An electron in a spherical shell with a metal core: local-energy bounds

In effective atomic units, H = −½∇² − 0.5/(r² − 1) acts in the 3D continuum region 1 < r < 2, with ψ = 0 on both walls. The potential is the attraction to the electron's image in a grounded metal core. Bound E, the lowest level with ℓ = 2, from both sides. Levels are counted within that sector.

Bounds are rounded outwards (lower ones down, upper ones up). Gaps come from the printed numbers.

Put r = 1 + x and write the radial function as f(x)/r. On 0 < x < 1,
  Hf = [−(2x + 5x² + 4x³ + x⁴)f″ − (1 − 10x − 5x²)f]/(4x + 10x² + 8x³ + 2x⁴).
The boundary conditions are f(0) = 0 and f(1) = 0. If f > 0 inside, E lies between the extremes of the local energy e = Hf/f (Barta). For e to stay finite, f needs f″(0) = −½f′(0) and f″(1) = 0.

For f = a₀ + a₁x + a₂x² + a₃x³ + a₄x⁴ that means a₀ = 0, a₁ + 4a₂ = 0, a₀ + a₁ + a₂ + a₃ + a₄ = 0 and a₂ + 3a₃ + 6a₄ = 0, so f = 12x − 3x² − 19x³ + 10x⁴ = x(1 − x)(12 + 9x − 10x²). Then e = (381 + 784x + 431x² + 70x³)/(48 + 156x + 146x² − 4x³ − 62x⁴ − 20x⁵), which is least near x = 0.64 and greatest at x = 0, so 5.55 ≤ E ≤ 7.9375.

Degree 6 allows:
  f = x(1 − x)(4 + 3x − 5x³ + 2x⁴) = 4x − x² − 3x³ − 5x⁴ + 7x⁵ − 2x⁶,
  f′ = 4 − 2x − 9x² − 20x³ + 35x⁴ − 12x⁵,
  f″ = −2 − 18x − 60x² + 140x³ − 60x⁴,
  (4x + 10x² + 8x³ + 2x⁴)·Hf = 87x² + 231x³ + 64x⁴ − 394x⁵ − 153x⁶ + 115x⁷ + 50x⁸,
  e = (87 + 318x + 382x² − 12x³ − 165x⁴ − 50x⁵)/(16 + 52x + 62x² + 12x³ − 36x⁴ − 20x⁵ + 6x⁶ + 4x⁷).
Expand both polynomials in x^j(1 − x)^(7 − j):
j | numerator | denominator | ratio
0 | 87 | 16 | 5.438
1 | 927 | 164 | 5.652
2 | 4117 | 710 | 5.799
3 | 9713 | 1662 | 5.844
4 | 13012 | 2232 | 5.830
5 | 9800 | 1680 | 5.833
6 | 3784 | 640 | 5.913
7 | 560 | 96 | 5.833
The denominators are positive, so f has no other zero and e is a weighted mean of the ratios. Rows 0 and 6, rounded outwards, prove 5.437 ≤ E ≤ 5.913.

Degree 10 does better:
  f = x(1 − x)(736 + 552x − 94x² − 726x³ + 224x⁴ − 44x⁵ + 161x⁶ − 101x⁷ + 19x⁸) = 736x − 184x² − 646x³ − 632x⁴ + 950x⁵ − 268x⁶ + 205x⁷ − 262x⁸ + 120x⁹ − 19x¹⁰,
  f′ = 736 − 368x − 1938x² − 2528x³ + 4750x⁴ − 1608x⁵ + 1435x⁶ − 2096x⁷ + 1080x⁸ − 190x⁹,
  f″ = −368 − 3876x − 7584x² + 19000x³ − 8040x⁴ + 8610x⁵ − 14672x⁶ + 8640x⁷ − 1710x⁸,
  (4x + 10x² + 8x³ + 2x⁴)·Hf = 17136x² + 38506x³ + 9044x⁴ − 55208x⁵ − 38828x⁶ + 1319x⁷ + 30652x⁸ + 8583x⁹ − 11429x¹⁰ − 1390x¹¹ + 1615x¹²,
  e = (17136 + 55642x + 64686x² + 9478x³ − 29350x⁴ − 28031x⁵ + 2621x⁶ + 11204x⁷ − 225x⁸ − 1615x⁹)/(2944 + 9568x + 11032x² + 2044x³ − 6012x⁴ − 3932x⁵ + 544x⁶ + 1302x⁷ + 266x⁸ − 296x⁹ − 50x¹⁰ + 38x¹¹).
Expand both polynomials in x^j(1 − x)^(11 − j):
j | numerator | denominator | ratio
0 | 17136 | 2944 | 5.82065
1 | 244138 | 41952 | 5.81946
2 | 1563586 | 268632 | 5.82055
3 | 5922982 | 1017652 | 5.82024
4 | 14707090 | 2527172 | 5.81958
5 | 25067179 | 4307312 | 5.81968
6 | 29837905 | 5126460 | 5.82037
7 | 24730190 | 4248534 | 5.82088
8 | 13951803 | 2396926 | 5.82071
9 | 5094779 | 875386 | 5.82004
10 | 1083294 | 186112 | 5.82066
11 | 101546 | 17448 | 5.81992
Rows 1 and 7 prove 5.81946 ≤ E ≤ 5.82088. Subdivision sharpens that to 5.81992 ≤ E ≤ 5.82066, with e least at x = 1.

The next level in the sector is Δ ≈ 14.7 higher. Polynomials fitted to flatten e about a numerical solution's energy, checked exactly, give:
degree | lower | upper | gap/Δ | seconds
6 | 5.794 | 5.849 | 0.0037 | 0.01
8 | 5.8177 | 5.8230 | 3.6e-4 | 0.02
10 | 5.82017 | 5.82033 | 1.1e-5 | 0.02
12 | 5.8202468 | 5.8202552 | 5.7e-7 | 0.02

At E ≈ 5.820 the eigenfunction's series begins x − 0.25x² − 0.878x³ − 0.862x⁴ + 1.31x⁵, and f/736 begins x − 0.25x² − 0.878x³ − 0.859x⁴ + 1.29x⁵. The printed f of degree 10 has ⟨r⟩ ≈ 1.501, against 1.501 for the eigenfunction (both uncertified). Its bounds are 5.0e-5 Δ apart, while its mean energy agrees with E to 1e-8 Δ.

The sector's lowest level of H + gr² is concave in g, with slope ⟨r²⟩. Local-energy bounds put it above 6.04876 at g = 0.1, above 5.59133 at g = −0.1 and below 5.82026 at g = 0. The two chords give 2.2850 ≤ ⟨r²⟩ ≤ 2.2893.